Free energy of the spin-½ Heisenberg antiferromagnet in a field on the star (3.12.12) lattice at T = 3

The infinite star (3.12.12) lattice has sites A to F in each cell (x,y). The bonds are A–B, A–C, A–F(0,−1), B–C, B–E(−1,0), C–D, D–E, D–F, E–F and their translates, where a bare letter means cell 0. Each site has Pauli matrices σ = (X, Y, Z), and H is the sum of σᵢ·σⱼ over bonds and −2 Zᵢ over sites. Bound f = −T ln tr e^(−H/T) per site.

Bounds are rounded outwards (lower ones down, upper ones up). Gaps and their scale Δ come from the printed numbers, and Δ is rounded up.

Cover the lattice with copies of a tile of N sites. The product of their Gibbs states gives Nf ≤ −T ln tr e^(−H_tile/T) + ⟨cut bonds⟩ (Gibbs–Bogoliubov). For a lower bound, put bonds related by H's symmetries in one class, and divide each coupling in the tile by the share of its class that the tiles keep. H is then the mean of that tiling's symmetric images, and as f is concave in H, Nf is at least the scaled tile's free energy.

The tile 1 = A, 2 = B, 3 = C, 4 = D, 5 = E, 6 = F has these levels, with Sᶻ = ΣZᵢ/2.
total spin 0: −9, −1 − 4√2, −5 (×2), −1 + 4√2
total spin 1: the characteristic polynomial has the factor E³ + E² − 33E − 1, and the levels are −7 (×2), −6.252, −5, −1 (×2), −0.030, 1, 5.283
total spin 2: 2 − √17, 1 (×3), 2 + √17
total spin 3: 7
These are without the field, which adds −4 Sᶻ.
With them unrounded, the trace is 2e^(11/3) + e^(3.42) + e^(3.37) + 2e^(3) + 5e^(7/3) + … ≈ 326.8, and the cut bonds add 0.236, so f ≤ −2.8553. Scaling 3–4 by 3 makes the trace 2e^(5.25) + e^(5.18) + e^(5) + e^(4.45) + 2e^(3.91) + … ≈ 1103, so f ≥ −3.5029.

These are the bounds from the most compact tiles found, with times that leave out that search.
N | bonds kept | f ≥ | f ≤ | time
6 | 7 of 9 | −3.5029 | −2.8553 | 0.04 s
12 | 15 of 18 | −3.2704 | −2.8912 | 5 s

Now order the sites by y, then x, then letter. Give each a shield, a few earlier sites, and let h be its bonds to earlier sites plus its field. By strong subadditivity, f is at least the mean over sites of ⟨h⟩ − T[S(site and shield) − S(shield)]. Each term alone is at least −T ln λmax(R), where R is e^(−h/T) traced over the site.
A has the earlier neighbour F(0,−1), and R has eigenvalues 2.384, 3.506. Its shield then grows by E(−1,0), F(1,−1), F(−1,0).
B has the earlier neighbours A, E(−1,0), and R has eigenvalues 2.461, 2.607, 3.757, 5.077. Its shield then grows by F(1,−1), F(−1,0).
C has the earlier neighbours B, A, and R has eigenvalues 2.461, 2.607, 3.757, 5.077. Its shield then grows by F(1,−1), F(−1,0).
D has the earlier neighbour C, and R has eigenvalues 2.384, 3.506. Its shield then grows by F(1,−1), F(−1,0), F(2,−1).
E has the earlier neighbour D, and R has eigenvalues 2.384, 3.506. Its shield then grows by F(1,−1), F(2,−1), F(−1,0).
F has the earlier neighbours E, D, and R has eigenvalues 2.461, 2.607, 3.757, 5.077. Its shield then grows by F(−1,0), F(2,−1).
So −(1/2) ln(3.506 × 5.077 × 5.077 × 3.506 × 3.506 × 5.077) gives f ≥ −4.32. The Markov entropy decomposition instead minimizes that mean over density matrices that agree wherever their images under H's symmetries overlap, with shields grown to k sites. Its gap to the best tiling's f ≤ −2.8912 is given relative to Δ = 0.965, the most that the best lower bound lets f lie below −T ln 2.
k | unknown averages | f ≥ | gap/Δ | time
1 | 13 | −3.0709 | 19% | 0.3 s
2 | 31 | −3.0481 | 16% | 0.3 s
3 | 173 | −3.0481 | 16% | 0.8 s
4 | 657 | −3.0443 | 16% | 2 s

These are some uncertified averages in the density matrices that attain those bounds, with a dash where none of them holds the sites.
average | k = 1 | k = 2 | k = 4
⟨XX⟩ on A, B | −0.244 | −0.237 | −0.235
⟨ZZ⟩ on A, B | −0.183 | −0.174 | −0.171
⟨XX⟩ on A, F(0,−1) | −0.369 | −0.366 | −0.360
⟨ZZ⟩ on A, F(0,−1) | −0.280 | −0.271 | −0.266
⟨Z⟩ on A | 0.243 | 0.245 | 0.245
⟨ZZ⟩ on A, E(−1,0) | 0.345 | 0.114 | 0.114
⟨ZZ⟩ on F(0,−1), E(−1,0) | – | 0.043 | 0.043
⟨ZZ⟩ on D, F(1,−1) | – | 0.066 | 0.063
⟨ZZ⟩ on C, F(1,−1) | – | 0.048 | 0.059

For comparison, the high-temperature series −T ln 2 − (17/4)T⁻¹ + (11/2)T⁻² − (7/24)T⁻³ is no bound. It is set beside the bounds on f here.
T | k = 3 ≥ | tiles ≤ | series
12 | −8.636 | −8.602 | −8.634
6 | −4.735 | −4.663 | −4.716
3 | −3.049 | −2.891 | −2.896
3/2 | −2.520 | −2.186 | −1.515
3/4 | −2.458 | −1.941 | 2.900